Choosing operators to bound an ionization energy: the π electrons of the radical [O]C1=NO1

The radical CNO₂ (SMILES [O]C1=NO1, with its heavy atoms numbered from the left). Bond lengths in Å: O1–C 1.16; N–O4 1.40. We keep 5 electrons in 4 atom-centred combinations of ROHF/cc-pVDZ orbitals of the doublet, and freeze the other 24. They are 1 = p(O1), 2 = p(C), 3 = p(N), 4 = p(O4).

Let a_p and b_p remove an up and a down electron from orbital p, and E_pq = a_p†a_q + b_p†b_q. Then H = Σ h_pq E_pq + ½ Σ (pq|rs) (E_pq E_rs − δ_qr E_ps) is defined by these rounded integrals, with h_pq = h_qp and (pq|rs) = (qp|rs) = (rs|pq). Any others are set to zero. That can drop small repulsion integrals, apart from their mean field, which we add to h. With that and the rounding, this H is only a model of the active space. Energies are in millihartree.
h11 = −1850, h22 = −1894, h33 = −1798, h44 = −2143, h12 = −165, h13 = 27, h14 = 14, h23 = −136, h24 = −107, h34 = −100
(11|11) = 825, (11|22) = 395, (11|33) = 215, (11|44) = 217, (22|22) = 674, (22|33) = 351, (22|44) = 341, (33|33) = 727, (33|44) = 342, (44|44) = 799
(12|12) = 7, (23|23) = 5, (24|24) = 4, (34|34) = 3
(11|12) = −9, (11|13) = 8, (11|14) = 6, (11|23) = −11, (11|24) = −8, (11|34) = 2, (22|12) = −5, (22|13) = −4, (22|14) = −3, (22|23) = −5, (22|24) = −5, (22|34) = 5, (33|12) = −10, (33|13) = 8, (33|14) = −2, (33|24) = 4, (44|12) = −8, (44|13) = −2, (44|14) = 7, (44|23) = 4, (44|24) = −2
(12|23) = −2

Let E₁ be the lowest energy of this finite-basis H for 5 electrons with total spin 1/2 (sector 1), and E₂ that for 4 electrons with total spin 0 (sector 2), in the same orbitals. To bound E₂ − E₁ we need both energies from both sides. ⟨H⟩ is linear in the moments γ_pq = ⟨E_pq⟩ and Γ(pq|rs) = ⟨E_pq E_rs⟩ − δ_qr γ_ps, the spin-free one- and two-electron reduced density matrices (RDMs). As H is real, we can take the state to be real, with γ_pq = γ_qp and Γ(pq|rs) = Γ(rs|pq) = Γ(qp|sr). Minimizing ⟨H⟩ over all values of the moments that meet a chosen set of necessary conditions is a semidefinite program, and gives a lower bound (the variational 2-RDM method, or bootstrap).

Our operators are the excitations E_pq, the triplet excitations M_pq = √6 b_p†a_q, the singlet pairs S_pq = b_q a_p + b_p a_q, the triplet pairs T_pq = √6 a_q a_p, the hole pairs S† and T†, and c_p = √2 a_p and c†. The square roots only clear fractions. Averaging a state over all directions of its spin leaves γ and Γ unchanged, so we always do so, for trial states too. Then γ and Γ determine the averages of our operators' products. Normal ordering gives
⟨S_pq†S_rs⟩ = Γ(pr|qs) + Γ(ps|qr)
⟨T_pq†T_rs⟩ = Γ(pr|qs) − Γ(ps|qr)
For holes, add 2δ_pq w_rs + 2δ_rs w_pq − δ_ps w_rq − δ_rq w_ps to each Γ(pq|rs), where w = δ − γ.

The N-representability conditions that we impose are:
- Sum rules, two for the number of electrons and one for the total spin: in sector 1, Σ γ_pp = 5, Σ_r Γ(pq|rr) = 4γ_pq and Σ Γ(pq|qp) = −4, and in sector 2, Σ γ_pp = 4, Σ_r Γ(pq|rr) = 3γ_pq and Σ_r Γ(pr|rq) = 0.
- Box bounds: 0 ≤ γ_pp ≤ 2, 0 ≤ Γ(pp|qq) ≤ 4, and any other γ is within ±1 and Γ within ±2.
- ⟨A†A⟩ ≥ 0 for each single operator A above.
- The square O†O has ⟨O†O⟩ ≥ 0 for every real combination O of the operators in a chosen basis, so that their moment matrix ⟨A†B⟩ is positive semidefinite. It has a block for each type of operator, and the constant 1 counts as type E. Complete blocks give the P (S, T), Q (S†, T†) and G (E, M) conditions.

This H is small enough to diagonalize, so we do that first. To make a trial state for each sector, we take the main kets of its exact lowest state, and optimize and round their amplitudes. Each trial state, which we don't normalize, gives an upper bound. In its kets, pq creates the singlet pair a_p†b_q† + a_q†b_p†, pp creates a_p†b_p†, and a lone p creates a_p†.
ψ₁ = 100|11 44 3⟩ + 84|12 44 3⟩ − 45|11 33 4⟩ − 37|12 33 4⟩ − 36|14 22 3⟩ + 35|22 44 3⟩ + 31|11 44 2⟩ − 25|22 44 1⟩ − 24|11 23 4⟩ + 24|11 24 3⟩ − 16|22 34 1⟩ − 14|11 22 4⟩ − 13|22 33 4⟩ − 11|33 44 1⟩ + 6|11 22 3⟩ − 5|11 33 2⟩ − 5|23 44 1⟩ − 4|24 33 1⟩ + 3|22 33 1⟩ − 3|33 44 2⟩
Its energy is U₁ ≈ −6699.351, and its correlation energy, counted from the determinant of its most occupied natural orbitals, is 26. The orbitals hold 1.40, 0.79, 1.08 and 1.73 electrons.

ψ₂ = 50|12 44⟩ + 43|11 34⟩ + 42|11 44⟩ + 41|12 34⟩ − 27|14 22⟩ + 24|22 44⟩ + 23|11 24⟩ + 23|22 34⟩ − 14|14 23⟩ + 13|13 44⟩ − 13|14 33⟩ + 12|11 33⟩ + 10|11 23⟩ + 10|12 33⟩ − 8|13 22⟩ + 6|11 22⟩ + 5|23 44⟩ − 5|24 33⟩ + 4|22 33⟩
Its energy is U₂ ≈ −6257.852, and its correlation energy, counted from the determinant of its most occupied natural orbitals, is 78. The orbitals hold 1.20, 0.88, 0.65 and 1.27 electrons. We also solve each sector with complete blocks beforehand, and use those bounds and the exact energies to decide when to stop.

Each sector's gap is its U minus its lower bound, a gain is a rise of that bound, and the window on E₂ − E₁ is the sum of the two gaps. We use one basis for both sectors. We start with these operators in the basis:
Complete blocks: E, M
The bounds are then −6708.56 and −6280.78.

At each step we look for single operators or groups of up to three that would rule out either sector's minimizer, and shortlist them by cheap estimates that use the trial states. We try each candidate by solving both sectors again, and keep the one that narrows the window most per operator. Those that we show or work through are picked afterwards: the winner, the best for each sector alone, and a sample that favours the better ones. We give each with the lowest eigenvalue that its block would have at each sector's minimizer. It can gain only where that is negative. Choices are made before rounding, and ties or very near ties are broken arbitrarily. Gains, losses and computed bounds follow from the rounded gaps, so a very small gain or loss shows as zero. Moments, matrix entries, weights and other diagnostics are each rounded from unrounded values, so they can disagree in the last digits, or show as zero when small. Numbers are computed in floating point unless they are called proved. Proved bounds are rounded outwards, and their differences come from the printed numbers. By the minimizer we mean the optimal moments, taken near their analytic centre if they aren't unique.

The dual solution is a certificate: it writes ⟨H⟩ as the bound plus nonnegative terms, such as weighted squares. A term's slack is its value in ψ, so the slacks add up to the gap and show where the bound, or ψ, falls short. In a tight certificate, an operator's square can therefore have a large weight only if the operator nearly annihilates ψ. A certificate's split into squares isn't unique, so squares that we quote in different places can come from different splits.

Step 1. The gaps are 9.21 and 22.93. We try 17 candidates, and show 7.
The minimizer in sector 2 has γ44 = 1.297 (1.270 in ψ₂). For A = S44† and B = S14†,
⟨A†A⟩ = 4 − 4γ44 + 2Γ(44|44) = 0
⟨A†B⟩ = −2γ14 + 2Γ(14|44) = 0.14, ⟨B†B⟩ = 2 − γ11 − γ44 + Γ(11|44) + Γ(14|41) = 0.58
So O = A − 0.2B has ⟨O†O⟩ = −0.033, against 0.058 in ψ₂.
add | eigenvalue in sector 1 | in sector 2 | gain in sector 1 | in sector 2
S11†, S12† | −0.020 | −0.032 | 1.29 | 0.59
S11†, S12†, S44† | −0.050 | −0.15 | 1.54 | 1.42
S13†, S44† | −0.016 | −0.044 | 0.64 | 1.30
S14†, S44† | −0.0077 | −0.032 | 0.33 | 0.99
S34†, S44† | −0.00087 | −0.089 | 0.01 | 6.14
T12†, T14† | −0.020 | 0.40 | 0.12 | 0.00
T12†, T23† | −0.016 | 0.40 | 0.12 | 0.00
We keep S34† and S44†. To see why S44† and S34† go together, note that S44†|12 33⟩ = −S34†|12 34⟩. These kets have amplitudes 10 and 41 in ψ₂, so they cancel in S44† + 0.24 S34†. Its square averages to 0.031 in ψ₂, against 0.11 for S44† alone. The new certificate in sector 2 has S34† in the square of S44† + 0.28 S34†, with weight 97, and its cross terms with S34† supply −110 of the coefficient −200 of γ34 in ⟨H⟩.

Step 2. The gaps are 9.20 and 16.79. We try 15 candidates, and show 8.
Sector 2. Terms with most slack, taking at most one from each block: the square of M11 − 0.85 M43 − 0.76 M12 + 0.73 M22 + … with weight 19 has 3.6; the square of E33 − 0.79 E11 − 0.75 E22 + 0.45 E23 + … with weight 109 has 3.2.
Sector 2. The off-diagonal moments that lower the minimizer's energy most, relative to ψ₂, are γ24 = 0.27 (0.19 in ψ₂; coefficient −214 in ⟨H⟩, counting every term with this moment), γ13 = −0.04 (0.01 in ψ₂; coefficient 54 in ⟨H⟩) and Γ(11|24) = 0.41 (0.32 in ψ₂; coefficient −16 in ⟨H⟩).
The minimizer in sector 2 has Γ(34|44) = 0.52 (0.57 in ψ₂; coefficient 0 in ⟨H⟩) and Γ(34|34) = 0.05 (0.12 in ψ₂; coefficient 3 in ⟨H⟩). For A = S44†, B = S34† and C = S33†,
⟨A†A⟩ = 4 − 4γ44 + 2Γ(44|44) = 0.09
⟨A†B⟩ = −2γ34 + 2Γ(34|44) = −0.31, ⟨B†B⟩ = 2 − γ33 − γ44 + Γ(33|44) + Γ(34|43) = 1.08
⟨A†C⟩ = 2Γ(34|34) = 0.10, ⟨B†C⟩ = −2γ34 + 2Γ(33|34) = −1.01, ⟨C†C⟩ = 4 − 4γ33 + 2Γ(33|33) = 1.24
So O = A + 0.6B + 0.4C has ⟨O†O⟩ = −0.10, against 0.046 in ψ₂.
add | eigenvalue 1 | eigenvalue 2 | gain 1 | gain 2
S11†, S12† | −0.055 | −0.13 | 1.75 | 0.92
S11†, S12†, S22† | −0.075 | −0.22 | 2.85 | 4.85
S11†, S12†, S33† | −0.11 | −0.22 | 3.05 | 5.52
S12† | −0.00088 | −0.00057 | 0.04 | 0.03
S13† | −0.018 | −0.030 | 0.79 | 1.78
S23† | −0.016 | −0.046 | 0.74 | 2.90
S24† | −0.0078 | −0.030 | 0.42 | 2.93
S33† | −0.039 | −0.066 | 0.67 | 3.72
We keep S33†, which puts a singlet pair into p(N). Note that S34†|12 34⟩ = −S33†|12 44⟩ and S34†|14 23⟩ = 0.5 S33†|12 44⟩. In ψ₂, |12 34⟩, |14 23⟩ and |12 44⟩ have amplitudes 41, −14 and 50, so they cancel in S34† + 0.96 S33†. Its square averages to 0.34 in ψ₂, against 1.2 for S34† alone. The new certificate in sector 2 has S33† in the square of S44† + 0.43 S34† + 0.19 S33†, with weight 101, and its cross terms with S33† supply −33 of the coefficient −200 of γ34 in ⟨H⟩.

Step 3. The gaps are 8.53 and 13.07. We try 14 candidates, and show 4.
Sector 1. Slack in each block or other part of the certificate, leaving out any that rounds to zero: E 4.6, M 3.0, S† 0.9.
The minimizer in sector 2 has Γ(14|14) = −0.06 (0.02 in ψ₂; coefficient 0 in ⟨H⟩) and Γ(11|12) = 0.48 (0.54 in ψ₂; coefficient −18 in ⟨H⟩). For A = S11†, B = S44† and C = S12†,
⟨A†A⟩ = 4 − 4γ11 + 2Γ(11|11) = 0.22
⟨A†B⟩ = 2Γ(14|14) = −0.11, ⟨B†B⟩ = 4 − 4γ44 + 2Γ(44|44) = 0.08
⟨A†C⟩ = −2γ12 + 2Γ(11|12) = −0.53, ⟨B†C⟩ = 2Γ(14|24) = −0.06, ⟨C†C⟩ = 2 − γ11 − γ22 + Γ(11|22) + Γ(12|21) = 1.08
So O = A + 0.7B + 0.5C has ⟨O†O⟩ = −0.20, against 0.069 in ψ₂.
add | eigenvalue 1 | eigenvalue 2 | gain 1 | gain 2
S11† | −0.021 | −0.10 | 0.09 | 0.49
S11†, S12† | −0.079 | −0.20 | 2.38 | 1.80
S11†, S12†, S22† | −0.089 | −0.23 | 2.90 | 3.86
S24† | −0.0025 | −0.021 | 0.10 | 1.31
We keep S11†, S12† and S22†. The operator S12† + 0.8 S22† puts an electron into the bonding combination of p(O1) and p(C), φ1 + 0.8φ2 (where φ_p is orbital p), which already holds 1.88 electrons. So its square averages to only 0.16 in ψ₂, against 1.1 for S12† alone. The new certificate in sector 2 has S12† in the square of S11† + 0.72 S12† + 0.31 S22† + 0.13 S44† + …, with weight 38, and its cross terms with S12† supply −142 of the coefficient −330 of γ12 in ⟨H⟩.

Step 4. The gaps are 5.63 and 9.21. We try 10 candidates, and show 6.
The minimizer in sector 2 has Γ(44|44) = 0.581 (0.596 in ψ₂) and γ24 = 0.207 (0.192 in ψ₂; coefficient −214 in ⟨H⟩). For A = S44†, B = S24† and C = S34†,
⟨A†A⟩ = 4 − 4γ44 + 2Γ(44|44) = 0.091
⟨A†B⟩ = −2γ24 + 2Γ(24|44) = −0.110, ⟨B†B⟩ = 2 − γ22 − γ44 + Γ(22|44) + Γ(24|42) = 0.35
⟨A†C⟩ = −2γ34 + 2Γ(34|44) = −0.293, ⟨B†C⟩ = −γ23 + Γ(23|44) + Γ(24|43) = 0.01, ⟨C†C⟩ = 2 − γ33 − γ44 + Γ(33|44) + Γ(34|43) = 1.17
So O = A + 0.3B + 0.2C has ⟨O†O⟩ = −0.013, against 0.0053 in ψ₂.
add | eigenvalue 1 | eigenvalue 2 | gain 1 | gain 2
S12, S22, S23 | 0.052 | −0.020 | 0.00 | 0.39
S13† | −0.019 | −0.0065 | 0.48 | 0.20
S23† | −0.026 | −0.019 | 0.65 | 0.44
S24† | −0.010 | −0.017 | 0.28 | 1.31
T12†, T23†, T34† | −0.018 | 0.013 | 0.80 | 0.00
T14†, T24†, T34† | −0.00059 | −0.020 | 0.00 | 0.35
We keep S24†, which puts a singlet pair into p(C) and p(O4).

Step 5. The gaps are 5.35 and 7.90. We try 9 candidates, and show 6.
Sector 2. Terms with most slack: the square of E22 + 0.38 E42 + 0.29 E33 − 1.44 + … with weight 180 has 2.0; the square of M43 + 0.95 M23 − 0.95 M11 − 0.87 M22 + … with weight 11 has 1.5.
Sector 2. Off the diagonal, the energy is lowered most by γ23 = 0.395 (0.378 in ψ₂; coefficient −272 in ⟨H⟩), γ24 = 0.198 (0.192 in ψ₂; coefficient −214 in ⟨H⟩), Γ(11|23) = 0.477 (0.450 in ψ₂; coefficient −22 in ⟨H⟩) and γ14 = −0.322 (−0.304 in ψ₂; coefficient 28 in ⟨H⟩).
The minimizer in sector 1 has γ23 = 0.352 (0.335 in ψ₁; coefficient −272 in ⟨H⟩) and γ22 = 0.804 (0.793 in ψ₁). For A = T24† and B = T34†,
⟨A†A⟩ = 6 − 3γ22 − 3γ44 + Γ(22|44) − Γ(24|42) = 0.332
⟨A†B⟩ = −3γ23 + Γ(23|44) − Γ(24|43) = −0.3240, ⟨B†B⟩ = 6 − 3γ33 − 3γ44 + Γ(33|44) − Γ(34|43) = 0.307
So O = A + B has ⟨O†O⟩ = −0.0090, against 0.0087 in ψ₁.
add | eigenvalue 1 | eigenvalue 2 | gain 1 | gain 2
S22, S23, S33 | 0.051 | −0.042 | 0.00 | 0.51
S13† | −0.015 | −0.0081 | 0.85 | 0.14
S23† | −0.016 | −0.034 | 0.46 | 0.59
T14†, T24†, T34† | −0.0047 | −0.018 | 0.04 | 0.29
T23†, T34† | −0.017 | 0.036 | 0.92 | 0.00
T24†, T34† | −0.0044 | −0.0051 | 0.04 | 0.02
We keep S23†, which puts a singlet pair into p(C) and p(N).

Step 6. The gaps are 4.89 and 7.31. We try 8 candidates.
Sector 2. Slack by part: E 4.1, M 2.0, S† 1.2.
The minimizer in sector 1 has Γ(13|43) = −0.058 (−0.041 in ψ₁; coefficient 0 in ⟨H⟩) and Γ(11|44) = 2.365 (2.380 in ψ₁). For A = S14†, B = S33† and C = S22†,
⟨A†A⟩ = 2 − γ11 − γ44 + Γ(11|44) + Γ(14|41) = 0.128
⟨A†B⟩ = 2Γ(13|43) = −0.117, ⟨B†B⟩ = 4 − 4γ33 + 2Γ(33|33) = 0.184
⟨A†C⟩ = 2Γ(12|42) = 0.291, ⟨B†C⟩ = 2Γ(23|23) = 0.019, ⟨C†C⟩ = 4 − 4γ22 + 2Γ(22|22) = 1.21
So O = A + 0.6B − 0.2C has ⟨O†O⟩ = −0.019, against 0.011 in ψ₁.
add | eigenvalue 1 | eigenvalue 2 | gain 1 | gain 2
S12, S22, S23 | 0.049 | −0.023 | 0.00 | 0.64
S22, S23, S33 | 0.055 | −0.025 | 0.00 | 0.21
S13† | −0.014 | −0.0085 | 0.71 | 0.24
S14† | −0.017 | −0.017 | 0.68 | 0.30
T12, T13, T23 | 0.13 | −0.014 | 0.00 | 0.15
T14†, T24†, T34† | −0.0093 | −0.014 | 0.19 | 0.15
T23†, T34† | −0.018 | 0.036 | 1.08 | 0.00
T24†, T34† | −0.0077 | −0.0012 | 0.12 | 0.00
We keep S14†, which puts a singlet pair into p(O1) and p(O4). The new certificate in sector 1 has S14† in the square of S14† − 0.74 S12† − 0.73 S22† − 0.38 S44† + …, with weight 40.

Step 7. The gaps are 4.21 and 7.01. We try 7 candidates, and show 6.
The minimizer in sector 2 has γ33 = 0.669 (0.647 in ψ₂) and γ44 = 1.279 (1.270 in ψ₂). For A = T34†, B = T14† and C = T24†,
⟨A†A⟩ = 6 − 3γ33 − 3γ44 + Γ(33|44) − Γ(34|43) = 0.397
⟨A†B⟩ = −3γ13 + Γ(13|44) − Γ(14|43) = 0.455, ⟨B†B⟩ = 6 − 3γ11 − 3γ44 + Γ(11|44) − Γ(14|41) = 0.52
⟨A†C⟩ = −3γ23 + Γ(23|44) − Γ(24|43) = −0.703, ⟨B†C⟩ = −3γ12 + Γ(12|44) − Γ(14|42) = −0.734, ⟨C†C⟩ = 6 − 3γ22 − 3γ44 + Γ(22|44) − Γ(24|42) = 1.24
So O = A − 0.4B + 0.3C has ⟨O†O⟩ = −0.018, against 0.029 in ψ₂.
add | eigenvalue 1 | eigenvalue 2 | gain 1 | gain 2
S12, S22, S23 | 0.051 | −0.022 | 0.00 | 0.58
S22, S23, S33 | 0.065 | −0.022 | 0.00 | 0.17
S13† | −0.0068 | −0.013 | 0.41 | 0.41
T14†, T24†, T34† | −0.0078 | −0.015 | 0.13 | 0.17
T23†, T34† | −0.013 | 0.042 | 0.69 | 0.00
T24†, T34† | −0.0056 | −0.000048 | 0.06 | 0.00
We keep S13†, which puts a singlet pair into p(O1) and p(N). The new certificate in sector 1 has S13† in the square of S24† − 0.59 S13† − 0.46 S34† + 0.17 S23† + …, with weight 67, and its cross terms with S13† supply −13 of the coefficient −20 of Γ(12|33) in ⟨H⟩.

Step 8. The gaps are 3.80 and 6.60. We try 8 candidates, and show 6.
Sector 1. Slack by part: E 1.73, M 1.00, S† 1.07.
Sector 1. Terms with most slack: the square of E11 + 0.91 E22 + 0.71 E44 − 3.15 + … with weight 229 has 1.2; the square of S11† + 0.92 S33† + 0.89 S44† − 0.72 S34† + … with weight 23 has 0.6.
The minimizer in sector 1 has Γ(33|44) = 1.754 (1.769 in ψ₁) and Γ(34|43) = −0.943 (−0.955 in ψ₁; coefficient 3 in ⟨H⟩). For A = T34† and B = T23†,
⟨A†A⟩ = 6 − 3γ33 − 3γ44 + Γ(33|44) − Γ(34|43) = 0.295
⟨A†B⟩ = 3γ24 + Γ(23|34) − Γ(24|33) = 0.668, ⟨B†B⟩ = 6 − 3γ22 − 3γ33 + Γ(22|33) − Γ(23|32) = 1.439
So O = A − 0.5B has ⟨O†O⟩ = −0.013, against 0.0061 in ψ₁.
add | eigenvalue 1 | eigenvalue 2 | gain 1 | gain 2
S12, S22, S23 | 0.052 | −0.020 | 0.00 | 0.49
S23, S33, S34 | 0.035 | −0.020 | 0.00 | 0.55
T12, T13, T23 | 0.14 | −0.0080 | 0.00 | 0.06
T12, T14, T23 | 0.057 | −0.0055 | 0.00 | 0.02
T14†, T24†, T34† | −0.0070 | −0.0080 | 0.11 | 0.06
T23†, T34† | −0.012 | 0.043 | 0.66 | 0.00
We keep T23† and T34†. The operator T23† − 3.1 T34† puts an electron into the combination of orbitals φ2 + 3.1φ4, which already holds 1.83 electrons. So its square averages to only 0.26 in ψ₁, against 1.5 for T23† alone. The new certificate in sector 1 has T23† in the square of T34† − 0.45 T23†, with weight 91.

Step 9. The gaps are 3.14 and 6.60. We try 11 candidates, and show 9.
The minimizer in sector 1 has γ22 = 0.802 (0.793 in ψ₁) and γ13 = −0.163 (−0.151 in ψ₁; coefficient 54 in ⟨H⟩). For A = T12†, B = T34† and C = T14†,
⟨A†A⟩ = 6 − 3γ11 − 3γ22 + Γ(11|22) − Γ(12|21) = 0.0137
⟨A†B⟩ = Γ(13|24) − Γ(14|23) = 0.0613, ⟨B†B⟩ = 6 − 3γ33 − 3γ44 + Γ(33|44) − Γ(34|43) = 0.2974
⟨A†C⟩ = −3γ24 + Γ(11|24) − Γ(12|41) = 0.0346, ⟨B†C⟩ = −3γ13 + Γ(13|44) − Γ(14|43) = 0.1891, ⟨C†C⟩ = 6 − 3γ11 − 3γ44 + Γ(11|44) − Γ(14|41) = 0.1295
So O = A − 0.47B + 0.4C has ⟨O†O⟩ = −0.00093, against 0.0084 in ψ₁.
add | eigenvalue 1 | eigenvalue 2 | gain 1 | gain 2
S23, S33, S34 | 0.026 | −0.020 | 0.00 | 0.55
T12† | −0.0010 | 0.030 | 0.01 | 0.00
T12†, T13† | −0.0024 | 0.029 | 0.07 | 0.00
T12†, T14† | −0.0018 | −0.016 | 0.02 | 0.12
T12†, T24† | −0.0018 | −0.0018 | 0.02 | 0.00
T13† | −0.0010 | 0.037 | 0.07 | 0.00
T14† | −0.00030 | −0.0055 | 0.01 | 0.02
T14†, T24† | −0.0012 | −0.012 | 0.02 | 0.15
T24† | −0.00091 | −0.00012 | 0.02 | 0.00
We keep S23, S33 and S34. Note that S33|12 33⟩ = S34|12 34⟩. These kets have amplitudes 10 and 41 in ψ₂, so they cancel in S33 − 0.24 S34. Its square averages to 0.049 in ψ₂, against 0.12 for S33 alone. The new certificate in sector 2 has S34 in the square of S33 − 0.28 S23 − 0.2 S34, with weight 49, and its cross terms with S34 supply 5.5 of the coefficient 8 of Γ(24|33) in ⟨H⟩.

Step 10. The gaps are 3.14 and 6.05. We try 17 candidates, and show 7.
The minimizer in sector 1 has Γ(23|23) = 0.00 (0.05 in ψ₁; coefficient 5 in ⟨H⟩) and Γ(13|23) = 0.016 (−0.019 in ψ₁; coefficient 0 in ⟨H⟩). For A = S22, B = S23, C = S33 and D = S12,
⟨A†A⟩ = 2Γ(22|22) = 0.422
⟨A†B⟩ = 2Γ(22|23) = 0.2763, ⟨B†B⟩ = Γ(22|33) + Γ(23|32) = 0.551
⟨A†C⟩ = 2Γ(23|23) = 0.005, ⟨B†C⟩ = 2Γ(23|33) = 0.361, ⟨C†C⟩ = 2Γ(33|33) = 0.495
⟨A†D⟩ = 2Γ(12|22) = 0.549, ⟨B†D⟩ = Γ(12|23) + Γ(13|22) = 0.135, ⟨C†D⟩ = 2Γ(13|23) = 0.032, ⟨D†D⟩ = Γ(11|22) + Γ(12|21) = 1.113
So O = A − 0.7B + 0.55C − 0.4D has ⟨O†O⟩ = −0.017, against 0.12 in ψ₁.
add | eigenvalue 1 | eigenvalue 2 | gain 1 | gain 2
S11 | 0.026 | −0.0044 | 0.00 | 0.14
S12, S22 | −0.073 | −0.041 | 0.63 | 1.01
S12, S22, S24 | −0.077 | −0.047 | 0.71 | 1.34
S22 | −0.021 | −0.021 | 0.09 | 0.57
S22, S44 | −0.047 | −0.027 | 0.69 | 0.62
S24 | 0.013 | −0.0033 | 0.00 | 0.09
T12† | −0.0010 | 0.013 | 0.01 | 0.00
We keep S12 and S22. Note that S22|22 34⟩ = S12|12 34⟩. These kets have amplitudes 23 and 41 in ψ₂, so they cancel in S22 − 0.56 S12. Its square averages to 0.17 in ψ₂, against 0.51 for S22 alone. The new certificate in sector 2 has S12 in the square of S22 − 0.56 S23 − 0.41 S12 + 0.12 S33 + …, with weight 39.

Step 11. The gaps are 2.513 and 5.04. We try 14 candidates, and show 7.
The minimizer in sector 2 has Γ(13|33) = 0.021 (0.043 in ψ₂; coefficient 16 in ⟨H⟩) and Γ(13|32) = −0.217 (−0.237 in ψ₂; coefficient 0 in ⟨H⟩). For A = S33, B = S23 and C = S13,
⟨A†A⟩ = 2Γ(33|33) = 0.110
⟨A†B⟩ = 2Γ(23|33) = 0.1865, ⟨B†B⟩ = Γ(22|33) + Γ(23|32) = 0.498
⟨A†C⟩ = 2Γ(13|33) = 0.0411, ⟨B†C⟩ = Γ(12|33) + Γ(13|32) = 0.3004, ⟨C†C⟩ = Γ(11|33) + Γ(13|31) = 0.285
So O = A − 0.8B + 0.64C has ⟨O†O⟩ = −0.0079, against 0.018 in ψ₂.
add | eigenvalue 1 | eigenvalue 2 | gain 1 | gain 2
S13 | −0.0047 | −0.019 | 0.101 | 0.50
S14 | −0.012 | −0.0037 | 0.253 | 0.17
S24 | −0.0043 | −0.0092 | 0.081 | 0.33
S44 | −0.019 | −0.0034 | 0.400 | 0.05
T12†, T13† | −0.0027 | 0.013 | 0.072 | 0.00
T12†, T14† | −0.0017 | −0.015 | 0.008 | 0.16
T13† | −0.0011 | 0.026 | 0.072 | 0.00
We keep S13, which takes a singlet pair from p(O1) and p(N).

Step 12. The gaps are 2.412 and 4.54. We try 13 candidates, and show 7.
The minimizer in sector 1 has γ13 = −0.163 (−0.151 in ψ₁; coefficient 54 in ⟨H⟩) and γ33 = 1.084 (1.080 in ψ₁). For A = T34†, B = T12† and C = T23†,
⟨A†A⟩ = 6 − 3γ33 − 3γ44 + Γ(33|44) − Γ(34|43) = 0.3114
⟨A†B⟩ = Γ(13|24) − Γ(14|23) = 0.0581, ⟨B†B⟩ = 6 − 3γ11 − 3γ22 + Γ(11|22) − Γ(12|21) = 0.0113
⟨A†C⟩ = 3γ24 + Γ(23|34) − Γ(24|33) = 0.6679, ⟨B†C⟩ = 3γ13 + Γ(12|23) − Γ(13|22) = 0.1202, ⟨C†C⟩ = 6 − 3γ22 − 3γ33 + Γ(22|33) − Γ(23|32) = 1.433
So O = A − 0.8B − 0.4C has ⟨O†O⟩ = −0.0024, against 0.0041 in ψ₁.
add | eigenvalue 1 | eigenvalue 2 | gain 1 | gain 2
S14 | −0.0084 | −0.0033 | 0.191 | 0.14
S24 | −0.0020 | −0.0071 | 0.044 | 0.19
S44 | −0.015 | −0.0014 | 0.321 | 0.00
T12† | −0.0014 | 0.012 | 0.004 | 0.00
T12†, T13† | −0.0028 | 0.012 | 0.077 | 0.00
T12†, T13†, T14† | −0.0028 | −0.013 | 0.079 | 0.12
T24† | −0.0018 | 0.0018 | 0.019 | 0.00
We keep S14, which takes a singlet pair from p(O1) and p(O4). The new certificate in sector 1 has S14 in the square of S22 − 0.9 S23 + 0.9 S33 − 0.17 S14 + …, with weight 8.8.

With 19 operators added, the gaps are 2.221 and 4.40. We stop here, because little is left to gain in this way. Complete blocks would leave 1.898 and 3.72. This is what each of the earlier choices is now worth:
operators | loss in sector 1 if removed | in sector 2
S34†, S44† | 1.98 | 7.89
S33† | 0.573 | 0.29
S11†, S12†, S22† | 2.94 | 3.05
S24† | 0.355 | 1.11
S23† | 0.459 | 0.51
S14† | 0.153 | 0.26
S13† | 0.260 | 0.08
T23†, T34† | 0.734 | 0.00
S23, S33, S34 | 0.92 | 2.08
S12, S22 | 0.78 | 1.07
S13 | 0.039 | 0.47

The sum-of-squares certificate for the conditions that we chose, rounded to rational numbers and verified in exact arithmetic, proves E₁ ≥ −6701.573. These are some of its main squares:
weight | operator | slack
287 | E11 + 0.82 E22 + 0.65 E44 − 3.14 + … | 0.25
145 | S11† + 0.47 S12† + 0.09 S14† + 0.07 S13† + … | 0.03
82 | T34† − 0.47 T23† | 0.25
38 | M21 + 0.79 M11 − 0.32 M22 − 0.31 M42 + … | 0.34
Note that S11†|22 44 3⟩ = −S12†|12 44 3⟩. These kets have amplitudes 35 and 84 in ψ₁, so they cancel in S11† + 0.42 S12†. Its square averages to 0.0006 in ψ₁, against 0.15 for S11† alone.

The sum-of-squares certificate for the conditions that we chose, rounded to rational numbers and verified in exact arithmetic, proves E₂ ≥ −6262.26. These are some of its main squares:
weight | operator | slack
383 | E11 − 0.36 E12 + 0.3 E22 − 1.27 + … | 0.45
30 | S12† + 0.89 S22† + 0.72 S11† + 0.32 S24† + … | 0.39
26 | S33† + 0.93 S34† + 0.71 S23† + 0.17 S24† + … | 0.17
10 | M34 + 0.84 M44 + 0.78 M12 − 0.64 M11 + … | 0.63

With the trial states, we have proved −6701.58 ≤ E₁ ≤ −6699.35 and −6262.26 ≤ E₂ ≤ −6257.85, and so 437.09 ≤ E₂ − E₁ ≤ 443.73. In particular, sector 1 is the lower. This holds for this rounded H, and is not a bound for the real molecule. Our earlier diagonalization gave E₂ − E₁ ≈ 441.46.